Casimir inequalities for a spin-(3/2, ½, 3/2) Heisenberg strip with three sites, two squares and eight pentagons per cell

Each cell n ∈ ℤ has spins aₙ, bₙ and cₙ of lengths 3/2, ½ and 3/2 (ħ = 1), and

H = Σₙ [aₙ·bₙ + bₙ·cₙ₊₁ + aₙ·cₙ + bₙ·bₙ₊₁ + cₙ·aₙ₊₁ + cₙ·aₙ₊₂].

Bound the ground-state energy per cell, e, in exact rationals by adding angular momenta.

Bounds are rounded outwards (lower ones down, upper ones up), but a fraction's decimal after ≈ is rounded to the nearest. The gap and percentages come from the printed bounds, and the one after “at most” is rounded up.

Averaged over n, let x = ⟨aₙ·bₙ + bₙ·cₙ₊₁⟩/2, y = ⟨aₙ·cₙ⟩, z = ⟨bₙ·bₙ₊₁⟩, u = ⟨cₙ·aₙ₊₁⟩ and v = ⟨cₙ·aₙ₊₂⟩, so that e = 2x + y + z + u + v. A block here is two groups of spins, with one coupling inside each and one between them. The pairs in a group of total length A add up to [A(A + 1) − Σs(s + 1)]/2, and groups of lengths A ≥ B have a scalar product in [−B(A + 1), AB]. A block's lowest level, averaged over its images under the lattice's symmetries, is a linear inequality on the means, and a linear program combines these.

Single bonds give x ≥ −5/4, y ≥ −15/4, z ≥ −3/4, u ≥ −15/4 and v ≥ −15/4, so e ≥ −5/2 − 15/4 − 3/4 − 15/4 − 15/4 = −29/2 = −14.5.

Blocks of three spins:
- b₁·(a₁ + c₂) ≥ −½×(3 + 1), so x ≥ −1 (the last optimum had −5/4).
- b₂·(b₁ + a₂) ≥ −½×(2 + 1), so x + z ≥ −3/2 (was −2).
- c₁·(a₁ + a₂) ≥ −3/2×(3 + 1), so y + u ≥ −6 (was −15/2).
- c₁·(a₁ + a₃) ≥ −3/2×(3 + 1), so y + v ≥ −6 (was −15/2).
- c₁·(a₂ + a₃) ≥ −3/2×(3 + 1), so u + v ≥ −6 (was −15/2).
Then e = x + (x + z) + (1/2)(y + u) + (1/2)(y + v) + (1/2)(u + v) ≥ −1 − 3/2 − 3 − 3 − 3 = −23/2 = −11.5. An optimal point is x = −1, y = −3, z = −1/2, u = −3, v = −3.

Blocks of four spins:
- b₁·(a₁ + b₂ + c₂) ≥ −½×(7/2 + 1), so 2x + z ≥ −9/4 (was −5/2).
- c₁·(a₁ + a₂ + a₃) ≥ −3/2×(9/2 + 1), so y + u + v ≥ −33/4 (was −9).
Then e = (2x + z) + (y + u + v) ≥ −9/4 − 33/4 = −21/2 = −10.5. An optimal point is x = −11/12, y = −41/12, z = −5/12, u = −29/12, v = −29/12.

Blocks of five spins:
- a₃·(c₁ + c₂ + b₃ + c₃) ≥ −3/2×(5 + 1), so x + y + u + v ≥ −9 (was −55/6).
- b₂·(b₁ + a₂ + b₃ + c₃) ≥ −½×(4 + 1), so x + z ≥ −5/4 (was −4/3).
Then e = (x + y + u + v) + (x + z) ≥ −9 − 5/4 = −41/4 = −10.25. An optimal point is x = −1, y = −9/4, z = −1/4, u = −7/2, v = −9/4. Such blocks of six gain nothing in x, y, z, u and v alone.

Bring in the uncoupled p = ⟨bₙ·cₙ + bₙ·aₙ₊₁⟩/2, q = ⟨bₙ·aₙ₊₂ + cₙ·bₙ₊₁⟩/2 and r = ⟨bₙ·aₙ₊₃ + cₙ·bₙ₊₂⟩/2, which must cancel in the end:
- With a₃ + b₃ of length 1 or 2, 4 (a₃ + b₃)·(c₁ + c₂ + c₃) + 11 a₃·b₃ is at least −22 − 55/4 = −143/4 or −44 + 33/4 = −143/4, so 11x + 4y + 4u + 4v + 4p + 4q + 4r ≥ −143/4.
- With a₂ + b₂ of length 1 or 2, (c₁ + c₂)·(a₂ + b₂) + 2 a₂·b₂ is at least −4 − 5/2 = −13/2 or −8 + 3/2 = −13/2, so 2x + y + u + p + q ≥ −13/2.
- With b₁ + b₂ and c₁ + a₃ of lengths (0, 0), (0, 1), (0, 2), (0, 3), (1, 0), (1, 1), (1, 2) or (1, 3), −2 (b₁ + b₂)·(c₁ + a₃) + b₁·b₂ + c₁·a₃ is at least −9/2, −7/2, −3/2, 3/2, −7/2, −9/2, −9/2 or −7/2, so z + v − 4p − 4q ≥ −9/2.
- With b₂ + b₃ of length 0 or 1, −2 c₁·(b₂ + b₃) + 3 b₂·b₃ is at least 0 − 9/4 = −9/4 or −3 + 3/4 = −9/4, so 3z − 2q − 2r ≥ −9/4.
- With c₁ + a₂ of length 0, 1, 2 or 3, −4 b₁·(c₁ + a₂) + c₁·a₂ is at least 0 − 15/4 = −15/4, −2 − 11/4 = −19/4, −4 − 3/4 = −19/4 or −6 + 9/4 = −15/4, so u − 8p ≥ −19/4.
- c₁·b₃ ≤ ½×3/2, so r ≤ 3/4.
Then e = (18/101)(11x + 4y + 4u + 4v + 4p + 4q + 4r) + (2/101)(2x + y + u + p + q) + (75/404)(y + u + v) + (33/404)(y + v) + (2/101)(z + v − 4p − 4q) + (33/101)(3z − 2q − 2r) + (33/404)(u − 8p) − (6/101)r ≥ −1287/202 − 13/101 − 2475/1616 − 99/202 − 9/101 − 297/404 − 627/1616 − 9/202 = −7901/808 ≈ −9.7785. An optimal point is x = −271/404, y = −2679/808, z = −151/808, u = −9/4, v = −2169/808, p = 5/16, q = 153/1616, r = 3/4.

All two-group blocks of up to six among nine consecutive spins (ordered a₁, b₁, c₁, a₂, …), with 17 unknowns, give e ≥ −9.0676 from 14 inequalities, a separate certificate that is not printed. The uncoupled p, q and r were picked with hindsight, by trying subsets of the means in this program's certificate.

From above, take products of blocks in which two groups at full length are coupled to their least total spin. The projection theorem gives the moments, and a bond between blocks has their product. Periods of 1, 2 and 3 cells were searched.
- Single spins, repeated every two cells: point a₁, a₂, b₂ up and b₁, c₁, c₂ down. Then x = (−2×3/4 + 2×3/4)/4 = 0, y = −9/4, z = −1/4, u = −9/4 and v = −9/4, so e ≤ −7.
- Pairs, repeated every two cells: couple b₁ with b₂ to a singlet, so that ⟨b₁·b₂⟩ = −3/4; point a₁, a₂ up and c₁, c₂ down. Then x = 0, y = −9/4, z = (−3/4 + 0)/2 = −3/8, u = −9/4 and v = −9/4, so e ≤ −57/8 = −7.125.
- Up to four spins, repeated every three cells: couple c₁ + c₂ + c₃ (spin 9/2) with a₃ to total spin 3, pointing down, so that, for example, ⟨c₁·a₃⟩ = −11/4, ⟨cᶻ₁⟩ = −11/8 and ⟨aᶻ₃⟩ = 9/8; couple b₂ + b₄ (spin 1) with b₃ to total spin ½, pointing down, so that, for example, ⟨b₂·b₃⟩ = −1/2, ⟨bᶻ₂⟩ = −1/3 and ⟨bᶻ₃⟩ = 1/6; point a₁, a₂ up. Then x = (−2×1/2 + 3/16 + 2×11/24 − 11/48)/6 = −1/48, y = (−2×33/16 − 11/4)/3 = −55/24, z = (1/9 − 2×1/2)/3 = −8/27, u = (−2×33/16 − 11/4)/3 = −55/24 and v = (−11/4 − 2×33/16)/3 = −55/24, so e ≤ −779/108 ≈ −7.2130.

Numerically, locally translation-invariant density matrices on 7 spins certify e ≥ −9.138 (2 s for the best cluster tried), and a matrix-product state of bond dimension 32 certifies e ≤ −8.462 (5 s). The gap between the rational bounds −9.0676 (from all two-group blocks) and −779/108 is 1.85, about 22% of |e| ≈ 8.462. By the numerical bounds, the rational lower bound's own error is at most 33% of that gap.

The matrix-product state has x = −0.1940, y = −2.5636, z = −0.4015, u = −2.5733, v = −2.5366, p = 0.1090, q = −0.0418 and r = 0.0856 (uncertified). Its excess over −7901/808, which includes its own error, is the sum of each inequality's slack times its multiplier:

inequality | slack | multiplier | product
11x + 4y + 4u + 4v + 4p + 4q + 4r ≥ −143/4 | 3.5332 | 18/101 | 0.6297
2x + y + u + p + q ≥ −13/2 | 1.0423 | 2/101 | 0.0206
y + u + v ≥ −33/4 | 0.5765 | 75/404 | 0.1070
y + v ≥ −6 | 0.8998 | 33/404 | 0.0735
z + v − 4p − 4q ≥ −9/2 | 1.2931 | 2/101 | 0.0256
3z − 2q − 2r ≥ −9/4 | 0.9579 | 33/101 | 0.3130
u − 8p ≥ −19/4 | 1.3047 | 33/404 | 0.1066
r ≤ 3/4 | 0.6644 | 6/101 | 0.0395

These products, from the rounded means, add up to 1.3155.

With coupling J on the v bonds, e = 2x + y + z + u + Jv. Keep to coupled pairs. Other blocks then matter too:
- a₂·(c₁ + b₂ + c₂) ≥ −3/2×(7/2 + 1), so x + y + u ≥ −27/4.
- a₃·(c₁ + b₃) ≥ −3/2×(2 + 1), so x + v ≥ −9/2.
- b₂·(b₁ + b₃) ≥ −½×(1 + 1), so z ≥ −1/2.

J | optimal x, y, z, u, v | e ≥
0 to 1 | −1, −9/4, −1/4, −7/2, −9/4 | −8 − (9/4)J
1 to 4 | −3/4, −9/4, −1/2, −9/4, −15/4 | −13/2 − (15/4)J